Two electrons on a 3-sphere, between two solvable couplings

Two electrons on the surface of a 3-sphere in ℝ⁴ have H = −½(∇₁² + ∇₂²) + V, with V = 20/r along the chord r, for unit radius. For a radius of 20 bohr the energy is E/400 hartree. E is the lowest level of symmetry ¹Fᵉ, whose states are functions of r times (ζ₁z₂ − ζ₂z₁)(ζ₁² − ζ₂²), with ζ = x + iy.

Bounds are rounded outwards (lower ones down, upper ones up), and λ's fraction of the way between the solvable couplings is rounded down. Relative errors come from the printed numbers.

Write the state as f(r) times the free state with orbital momenta 1 and 3. On f, H = 9 + K + V, and means ⟨…⟩ have the weight r⁶(4 − r²)^(5/2) on [0, 2]. Here Krᵏ = ¼k(k + 12) rᵏ − k(k + 5) rᵏ⁻². With V = λ/r and ε = E − 9, f = Σcₖrᵏ needs k(k + 5)cₖ = λcₖ₋₁ + [¼(k − 2)(k + 10) − ε]cₖ₋₂, with c₀ = 1.

To end at degree 3 the series needs ε = 45/4, and then c₁ = (1/6)λ, c₂ = −45/56 + (1/84)λ², c₃ = −(359/4032)λ + (1/2016)λ³ and c₄ = 85/896 − (563/145152)λ² + (1/72576)λ⁴. The largest zero of c₄, λ² = 563/4 + √(206809/16), λ ≈ 15.95120, gives the nodeless ground state f ≈ 1 + 2.659r + 2.225r² + 0.5930r³.

To end at degree 4 the series needs ε = 16, and then c₁ = (1/6)λ, c₂ = −8/7 + (1/84)λ², c₃ = −(61/448)λ + (1/2016)λ³, c₄ = 2/7 − (109/16128)λ² + (1/72576)λ⁴ and c₅ = (1671/89600)λ − (7/38400)λ³ + (1/3628800)λ⁵. The largest zero of c₅, λ² = 1323/4 + √(667521/16), λ ≈ 23.13017, gives likewise f ≈ 1 + 3.855r + 5.226r² + 2.989r³ + 0.6138r⁴.

ε(λ) is concave, being a minimum of linear functions, and λ = 20 lies at least 0.56398 of the way from 15.95120 to 23.13017, so ε ≥ 45/4 + 0.56398 × 19/4 ≥ 13.928. The two exact states, used as trial states, give the tangents 45/4 + 4.0488 × 0.671510 ≤ 13.969 and 16 − 3.13017 × 0.652808 ≤ 13.957, whose slopes are their means of 1/r.

At λ = 20 itself, take ε = 13.82, the best from a scan, and stop at degree 4, working with exact coefficients and rounding only for display:
f ≈ 1 + (10/3)r + 3.7748r² + 1.6776r³ + 0.21688r⁴
(K + V − 13.82)f ≈ 0.02624r³ + 0.4728r⁴.
Both are positive, so Barta gives ε ≥ 13.82.
With 14.91 and degree 3:
f ≈ 1 + (10/3)r + 3.6969r² + 1.4613r³
(K + V − 14.91)f ≈ −0.01633r² − 5.348r³.
Their signs differ everywhere, so the mean energy is lower and ε ≤ 14.91.

⟨Krᵏ⟩ = 0 and ⟨r⟩ = μ = (65536/15015)/π ≈ 1.389328 give ⟨r²⟩ = 2, ⟨r³⟩ = (32/15)μ, ⟨r⁴⟩ = 9/2, ⟨r⁵⟩ = (256/51)μ, ⟨r⁶⟩ = 11, ⟨r⁷⟩ = (4096/323)μ and ⟨r⁸⟩ = 143/5. So Barta's unrounded f has ⟨f²⟩ ≈ 410.05, mean 13.82 + 0.1253579 and variance 0.0009611. The series ends at degree 5 with one change of sign at λ ≈ 18.18, where the second level is therefore at least 85/4, and it rises with λ, so Temple subtracts 0.0009611/(85/4 − 13.9453579).

Against the estimate ε ≈ 13.94524682 from 14 powers:
method | ε | relative error
chord | ≥ 13.928 | 0.12%
series of degree 4 | ≥ 13.82 | 0.90%
Temple | ≥ 13.945226 | 0.00015%
better tangent | ≤ 13.957 | 0.084%
series of degree 3 | ≤ 14.91 | 6.9%
mean of Barta's f | ≤ 13.94536 | 0.00081%
Hence 22.945226 ≤ E ≤ 22.94536.